The one-dimensional soft-Coulomb model of [He–H–He]⁺

Four electrons on a continuous line repel by w(r) = 1/√(r² + 0.25), in atomic units. Fixed nuclei of charges 2, 1 and 2 at x = −2.25, −0.75 and 2.25 attract each with v(x) = −2/√((x + 2.25)² + 0.25) − 1/√((x + 0.75)² + 0.25) − 2/√((x − 2.25)² + 0.25). E is the lowest singlet. Nuclear repulsion is not included.

Bounds, including those on v, orbital energies and Onsager's cost, are rounded outwards (lower ones down, upper ones up). Gaps and the percentage recovered come from the printed numbers.

Cutting the line at ±8 with Neumann conditions can only lower E, and v ≥ −0.680 outside. With one, two, three or four electrons out there, their repulsion dropped and the rest bounded as below, the energy is at least −9.621 − 0.680 = −10.301, −7.152 − 2 × 0.680 = −8.512, −3.924 − 3 × 0.680 = −5.964 or −4 × 0.680 = −2.720. So a lower bound for |x| < 8 holds on the whole line, up to −10.301.

At the nuclei, v(−2.25) = −4 − 1/√2.5 − 2/√20.5 = −5.074, v(−0.75) = −2/√2.5 − 2 − 2/√9.25 = −3.923 and v(2.25) = −2/√20.5 − 1/√9.25 − 4 = −4.771. Inside the cuts, orbitals 1 to 6 have energies of at least −3.924, −3.481, −2.847, −2.020, −1.578, −1.180. Dropping w gives E ≥ −2 × 3.924 − 2 × 3.481 = −14.810.

Onsager: w is positive definite, so the four electrons with countercharges 1.2, 0.7 and 1.3 at −2.25, −0.75 and 2.25 have energy ≥ 0, self-terms included. In place of their repulsion, v becomes −0.8/√((x + 2.25)² + 0.25) − 0.3/√((x + 0.75)² + 0.25) − 0.7/√((x − 2.25)² + 0.25), at a cost of ½(4 + 1.2² + 0.7² + 1.3²)w(0) + 0.84w(1.5) + 0.91w(3) + 1.56w(4.5) ≤ 8.796. The new levels inside the cuts give E ≥ −2 × 1.318 − 2 × 1.059 − 8.796 = −13.550, recovering 36% of w's effect (about 3.54).

A preliminary trial state gives E ≤ −11.25. Bazley's inequality w ≥ P[P(w + c)⁻¹P]⁻¹P − c holds for any projection P and shift c > 0. If P keeps the orbital products with energy under the cutoff −11.25 + 6c, all others stay at or above −11.25, and a finite matrix gives the bound. Projected singly, the pairs in the orbitals (1,1,2,2), even or odd under exchange, would trade means for harmonic means:
pair | number | ⟨w⟩ | 1/⟨1/(w + 0.2)⟩ − 0.2
(1,1) even | 1 | 1.285 | 1.102
(1,2) odd | 3 | 0.263 − 0.004 ≈ 0.259 | 0.250
(1,2) even | 1 | 0.263 + 0.004 ≈ 0.267 | 0.252
(2,2) even | 1 | 1.344 | 1.161
First order is about −14.810 + 1.285 + 3 × 0.259 + 0.267 + 1.344 ≈ −11.137. The cutoff −10.05 keeps 101 singlets and gives −11.336. The best trial state's main configurations in the first eight orbitals have these uncertified weights.
orbitals | energy | in that matrix's lowest state | in the best trial state
(1,1,2,2) | −2 × 3.924 − 2 × 3.481 = −14.810 | 0.9549 | 0.9407
(2,2,3,3) | −2 × 3.481 − 2 × 2.847 = −12.656 | 0.0090 | 0.0107
(1,1,2,6) | −2 × 3.924 − 3.481 − 1.180 = −12.509 | 0.0076 | 0.0099
(1,2,2,5) | −3.924 − 2 × 3.481 − 1.578 = −12.464 | 0.0071 | 0.0085
(1,1,2,5) | −2 × 3.924 − 3.481 − 1.578 = −12.907 | 0.0046 | 0.0052
(1,2,2,4) | −3.924 − 2 × 3.481 − 2.020 = −12.906 | 0.0033 | 0.0036
(1,1,4,4) | −2 × 3.924 − 2 × 2.020 = −11.888 | 0.0018 | 0.0024
all others | – | 0.0117 | 0.0190

Rayleigh–Ritz with walls at ±8 gives upper bounds, and gaps are relative to w's effect, 3.54.
c | cutoff | Neumann states | lower | upper | gap | time
0.2 | −10.05 | 101 | −11.336 | −11.257 | 2.2% | 60 ms
0.5 | −8.25 | 332 | −11.303 | −11.265 | 1.1% | 0.12 s
1 | −5.25 | 1372 | −11.283 | −11.269 | 0.40% | 1.0 s
With fewer states, Neumann cuts at ±3 give −12.146 inside but only −13.722 outside, and walls there give −9.933. Neumann cuts at ±5 give −11.295 inside and −10.845 outside, and walls there give −11.264. Altogether −11.283 ≤ E ≤ −11.269.

Moving the three nuclei gives:
spacings | nuclear repulsion | that plus E
0.5, 2 | 2w(0.5) + 2w(2) + 4w(2.5) = 5.3675 | [−8.080, −8.051]
1, 2.5 | 2w(1) + 2w(2.5) + 4w(3.5) = 3.7047 | [−8.533, −8.507]
1.5, 3 | 2w(1.5) + 2w(3) + 4w(4.5) = 2.80596 | [−8.478, −8.463]
2, 3.5 | 2w(2) + 2w(3.5) + 4w(5.5) = 2.2601 | [−8.372, −8.333]
3, 4.5 | 2w(3) + 2w(4.5) + 4w(7.5) = 1.6315 | [−8.205, −8.161]
So along this path the total has a local minimum between (0.5, 2) and (1.5, 3).